Bazley's bounds for a two-electron quantum dot

Two electrons in ℝ² have H = ½(p₁² + p₂² + r₁² + r₂²) + V in oscillator units, with V = 3/r at distance r. In effective atomic units that is ω = 1/9. E is the second level with relative angular momentum 5 (a triplet) and an unexcited centre of mass.

Bounds are rounded outwards (lower ones down, upper ones up). Gaps and other percentages come from the printed numbers.

Write the state as f(r) times the free r⁵ exp(−r²/4). On f, H = 7 + K + V, and means ⟨…⟩ have the weight r¹¹ exp(−r²/2). Here Krᵏ = k rᵏ − k(k + 10) rᵏ⁻², so Kr² = −24 + 2r² and Kr⁴ = −56r² + 4r⁴. ⟨Krᵏ⟩ = 0 and ⟨r⟩ = μ = (693/256)√(π/2) ≈ 3.392761 give ⟨r⁻¹⟩ = (1/11)μ, ⟨r²⟩ = 12, ⟨r³⟩ = 13μ, ⟨r⁴⟩ = 168, ⟨r⁵⟩ = 195μ, ⟨r⁶⟩ = 2688, ⟨r⁷⟩ = 3315μ, ⟨r⁸⟩ = 48384 and ⟨r⁹⟩ = 62985μ.

K has eigenfunctions f₀ = 1, f₁ = 1 − (1/12)r² and f₂ = 1 − (1/6)r² + (1/168)r⁴, at 0, 2 and 4, and ⟨f₁²⟩ = ⟨1 − (1/6)r² + (1/144)r⁴⟩ = 1 − 2 + 7/6 = 1/6 and ⟨f₂²⟩ = ⟨1 − (1/3)r² + (5/126)r⁴ − (1/504)r⁶ + (1/28224)r⁸⟩ = 1 − 4 + 20/3 − 16/3 + 12/7 = 1/21. If P projects on the first n, Schwarz's inequality gives Bazley's V ≥ P(PV⁻¹P)⁻¹P. K plus this smaller operator is an n × n matrix with all other levels untouched, so its levels are lower bounds. V⁻¹ = r/3 needs
⟨f₀|r|f₀⟩ = ⟨r⟩ = μ
⟨f₀|r|f₁⟩ = ⟨r − (1/12)r³⟩ = μ − (13/12)μ = −(1/12)μ
⟨f₁|r|f₁⟩ = ⟨r − (1/6)r³ + (1/144)r⁵⟩ = μ − (13/6)μ + (65/48)μ = (3/16)μ
⟨f₀|r|f₂⟩ = ⟨r − (1/6)r³ + (1/168)r⁵⟩ = μ − (13/6)μ + (65/56)μ = −(1/168)μ
⟨f₁|r|f₂⟩ = ⟨r − (1/4)r³ + (5/252)r⁵ − (1/2016)r⁷⟩ = μ − (13/4)μ + (325/84)μ − (1105/672)μ = −(17/672)μ
⟨f₂|r|f₂⟩ = ⟨r − (1/3)r³ + (5/126)r⁵ − (1/504)r⁷ + (1/28224)r⁹⟩ = μ − (13/3)μ + (325/42)μ − (1105/168)μ + (20995/9408)μ = (185/3136)μ.
Normalized, V⁻¹ ≈ [[1.131, −0.2308, −0.03085], [−0.2308, 1.272, −0.3211], [−0.03085, −0.3211, 1.401]], which is inverted before rounding.
For n = 2, inverting and adding K gives [[0.918, 0.167], [0.167, 2.816]], with second eigenvalue 1.867 + √(0.949² + 0.167²) ≈ 2.831 < 4, so E − 7 ≥ 2.830.
For n = 3, inverting and adding K gives [[0.9233, 0.1833, 0.0623], [0.1833, 2.8706, 0.2036], [0.0623, 0.2036, 4.7618]], with second eigenvalue 2.865 < 6, so E − 7 ≥ 2.864.

From above, ⟨1/r − (1/12)r⟩ = (1/11)μ − (1/12)μ = (1/132)μ and ⟨1/r − (1/6)r + (1/144)r³⟩ = (1/11)μ − (1/6)μ + (13/144)μ = (23/1584)μ give the Ritz matrix [[0.925, 0.189], [0.189, 2.887]], with second eigenvalue 1.906 + √(0.981² + 0.189²) ≈ 2.905. Here are the bounds on E − 7, with gaps relative to V's shift of this level, about 0.872.
n | lower | upper | gap
2 | 2.830 | 2.905 | 8.6%
3 | 2.8648 | 2.8737 | 1.0%
4 | 2.8695 | 2.8721 | 0.30%
8 | 2.87152 | 2.87163 | 0.013%
16 | 2.8716169 | 2.8716208 | 0.00045%
32 | 2.87162039 | 2.87162051 | 1.4×10⁻⁵%
The last step divides the gap by 0.00045/(1.4×10⁻⁵) ≈ 32 ≈ 2^5.0, and 93% of the rest is the lower bound's, measured from the middle of the final enclosure. Even functions miss the cusp f′(0)/f(0) = 3/11. Inner projections and Rayleigh–Ritz on 6 powers of r, odd ones included (20 ms), give 2.87162050127 ≤ E − 7 ≤ 2.87162050138. Altogether 9.87162050127 ≤ E ≤ 9.87162050138.